Mean-field theory and entanglement in the XY model on a tree of six sites

Each site has a spin ½ with Pauli matrices X, Y, Z, and a string is a product of these. Is the lowest energy of a product of single-site states also a lower bound on the lowest eigenvalue E₀?
  (a) H = X₁X₂ + X₂X₃ + X₂X₄ + 3X₄X₅ + 3X₄X₆ − Y₁Y₂ − 3Y₂Y₃ − 2Y₂Y₄ − 2Y₄Y₅ − 2Y₄Y₆
  (b) H = −4X₁X₂ − 4X₂X₃ − 4X₂X₄ − 4X₄X₅ − 4X₄X₆ − Y₁Y₂ − Y₂Y₃ − 2Y₂Y₄ − Y₄Y₅ − Y₄Y₆

Bounds are rounded outwards (lower ones down, upper ones up). Percentages come from the rounded numbers as printed.

(a) Such a product, with Bloch vectors (xᵢ, yᵢ, zᵢ), has the energy E = x₁x₂ + x₂x₃ + x₂x₄ + 3x₄x₅ + 3x₄x₆ − y₁y₂ − 3y₂y₃ − 2y₂y₄ − 2y₄y₅ − 2y₄y₆. Each vector has length at most 1, so with one Lagrange multiplier for each site,
  L = (x₁² + y₁²) + 6(x₂² + y₂²) + 3(x₃² + y₃²) + 7(x₄² + y₄²) + 3(x₅² + y₅²) + 3(x₆² + y₆²) ≤ 23,
and completing the squares gives
  2E + L = (x₁ + x₂)² + 3(x₄ + x₅)² + 3(x₄ + x₆)² + (x₂ + x₄)² + (y₁ − y₂)² + 3(−y₂ + y₃)² + 2(y₂ − y₄)² + (1/3)(x₂ + 3x₃)² + (11/3)x₂² + (1/3)(−2y₄ + 3y₅)² + (1/3)(−2y₄ + 3y₆)² + (7/3)y₄².
So every product of single-site states, and every mixture of them, has E ≥ −23/2 = −11.5.

Now allow entanglement, and take these blocks side by side (unnormalized, with Z = 1 on ↑):
  7|↑↑↑⟩ − 5i|↑↑↓⟩ − 3i|↑↓↑⟩ − 6|↑↓↓⟩ − 6i|↓↑↑⟩ − 3|↓↑↓⟩ − 5|↓↓↑⟩ + 7i|↓↓↓⟩ on sites 1, 2 and 3, with ⟨X₂⟩ = 0, ⟨Y₂⟩ = −6/7, ⟨X₁X₂⟩ = −2/7, ⟨Y₁Y₂⟩ = 106/119, ⟨X₂X₃⟩ = −54/119, ⟨Y₂Y₃⟩ = 114/119
  5|↑↑↑⟩ − 4i|↑↑↓⟩ − 4i|↑↓↑⟩ − 4|↓↑↓⟩ − 4|↓↓↑⟩ + 5i|↓↓↓⟩ on sites 4, 5 and 6, with ⟨X₄⟩ = 0, ⟨Y₄⟩ = −32/57, ⟨X₄X₅⟩ = ⟨X₄X₆⟩ = −40/57, ⟨Y₄Y₅⟩ = ⟨Y₄Y₆⟩ = 40/57
A term's mean is the product of its parts' means in the blocks. This gives ⟨H⟩ = −2/7 − 54/119 + 3·(−40/57) + 3·(−40/57) − 106/119 − 3·(114/119) − 2·(−6/7)·(−32/57) − 2·(40/57) − 2·(40/57) ≤ −12.4841. That is 8.6% deeper than the bound on products. So mean-field theory gives no lower bound, and every ground state is entangled.

On any set of mutually anticommuting strings P, Σ⟨P⟩² ≤ 1, because the operator Σ⟨P⟩P has the mean Σ⟨P⟩² and squares to that same number. These inequalities can be added with weights. The weighted sets
  3 × {X₂X₃, Y₁Y₂}
  4 × {X₁X₂, Y₂Y₃}
  4 × {X₂X₄, Y₂Y₃}
  3 × {X₄X₅, Y₂Y₄}
  3 × {X₄X₆, Y₂Y₄}
  6 × {X₄X₆, Y₄Y₅}
  6 × {X₄X₅, Y₄Y₆}
add up to 4⟨X₁X₂⟩² + 3⟨X₂X₃⟩² + 4⟨X₂X₄⟩² + 9⟨X₄X₅⟩² + 9⟨X₄X₆⟩² + 3⟨Y₁Y₂⟩² + 8⟨Y₂Y₃⟩² + 6⟨Y₂Y₄⟩² + 6⟨Y₄Y₅⟩² + 6⟨Y₄Y₆⟩² ≤ 29. By Cauchy–Schwarz, with each squared coupling divided by its coefficient in that sum,
  ⟨H⟩² ≤ 29·(1/4 + 1/3 + 1/4 + 9/9 + 9/9 + 1/3 + 9/8 + 4/6 + 4/6 + 4/6) = 4379/24,
so all states have ⟨H⟩ ≥ −13.5078.

Hence −13.5078 ≤ E₀ ≤ −12.4841, a gap of 8.2% of the trial energy's depth below the spectrum's mean (at 0). Numerically (uncertified) E₀ ≈ −12.7300, so the lower bound has 76% of the slack.

(b) Here E = −4x₁x₂ − 4x₂x₃ − 4x₂x₄ − 4x₄x₅ − 4x₄x₆ − y₁y₂ − y₂y₃ − 2y₂y₄ − y₄y₅ − y₄y₆. With
  L = 4(x₁² + y₁²) + 12(x₂² + y₂²) + 4(x₃² + y₃²) + 12(x₄² + y₄²) + 4(x₅² + y₅²) + 4(x₆² + y₆²) ≤ 40,
we have
  2E + L = 4(x₁ − x₂)² + 4(−x₂ + x₃)² + 4(x₂ − x₄)² + 4(−x₄ + x₅)² + 4(x₄ − x₆)² + (1/4)(4y₁ − y₂)² + (1/4)(−y₂ + 4y₃)² + (1/4)(−y₄ + 4y₅)² + (1/4)(−y₄ + 4y₆)² + (1/46)(23y₂ − 4y₄)² + (513/46)y₄².
So every product of single-site states has E ≥ −20.

Now allow entanglement, and take these blocks side by side:
  5|↑↑↑⟩ − 6|↑↑↓⟩ − 7|↑↓↑⟩ + 6|↑↓↓⟩ − 6|↓↑↑⟩ + 7|↓↑↓⟩ + 6|↓↓↑⟩ − 5|↓↓↓⟩ on sites 1, 2 and 3, with ⟨X₂⟩ = −71/73, ⟨Y₂⟩ = 0, ⟨X₁X₂⟩ = ⟨X₂X₃⟩ = 72/73, ⟨Y₁Y₂⟩ = ⟨Y₂Y₃⟩ = 12/73
  5|↑↑↑⟩ − 6|↑↑↓⟩ − 6|↑↓↑⟩ + 7|↑↓↓⟩ − 7|↓↑↑⟩ + 6|↓↑↓⟩ + 6|↓↓↑⟩ − 5|↓↓↓⟩ on sites 4, 5 and 6, with ⟨X₄⟩ = −71/73, ⟨Y₄⟩ = 0, ⟨X₄X₅⟩ = ⟨X₄X₆⟩ = 72/73, ⟨Y₄Y₅⟩ = ⟨Y₄Y₆⟩ = 12/73
This gives ⟨H⟩ = −4·(72/73) − 4·(72/73) − 4·(−71/73)·(−71/73) − 4·(72/73) − 4·(72/73) − 12/73 − 12/73 − 12/73 − 12/73 ≤ −20.2221. That is 1.1% deeper than the bound on products, so the ground state is entangled.

The weighted sets
  3 × {X₂X₃, Y₁Y₂}
  3 × {X₁X₂, Y₂Y₃}
  1 × {X₁X₂, Y₂Y₄}
  1 × {X₂X₃, Y₂Y₄}
  4 × {X₄X₅, Y₂Y₄}
  1 × {X₂X₄, Y₄Y₅}
  1 × {X₄X₆, Y₂Y₄}
  3 × {X₄X₆, Y₄Y₅}
  3 × {X₂X₄, Y₄Y₆}
add up to 4⟨X₁X₂⟩² + 4⟨X₂X₃⟩² + 4⟨X₂X₄⟩² + 4⟨X₄X₅⟩² + 4⟨X₄X₆⟩² + 3⟨Y₁Y₂⟩² + 3⟨Y₂Y₃⟩² + 7⟨Y₂Y₄⟩² + 4⟨Y₄Y₅⟩² + 3⟨Y₄Y₆⟩² ≤ 20. By Cauchy–Schwarz,
  ⟨H⟩² ≤ 20·(16/4 + 16/4 + 16/4 + 16/4 + 16/4 + 1/3 + 1/3 + 4/7 + 1/4 + 1/3) = 3055/7,
so all states have ⟨H⟩ ≥ −20.8909.

Hence −20.8909 ≤ E₀ ≤ −20.2221, a gap of 3.3% of the trial energy's depth below the spectrum's mean (at 0). Numerically E₀ ≈ −20.3799, so the lower bound has 76% of the slack.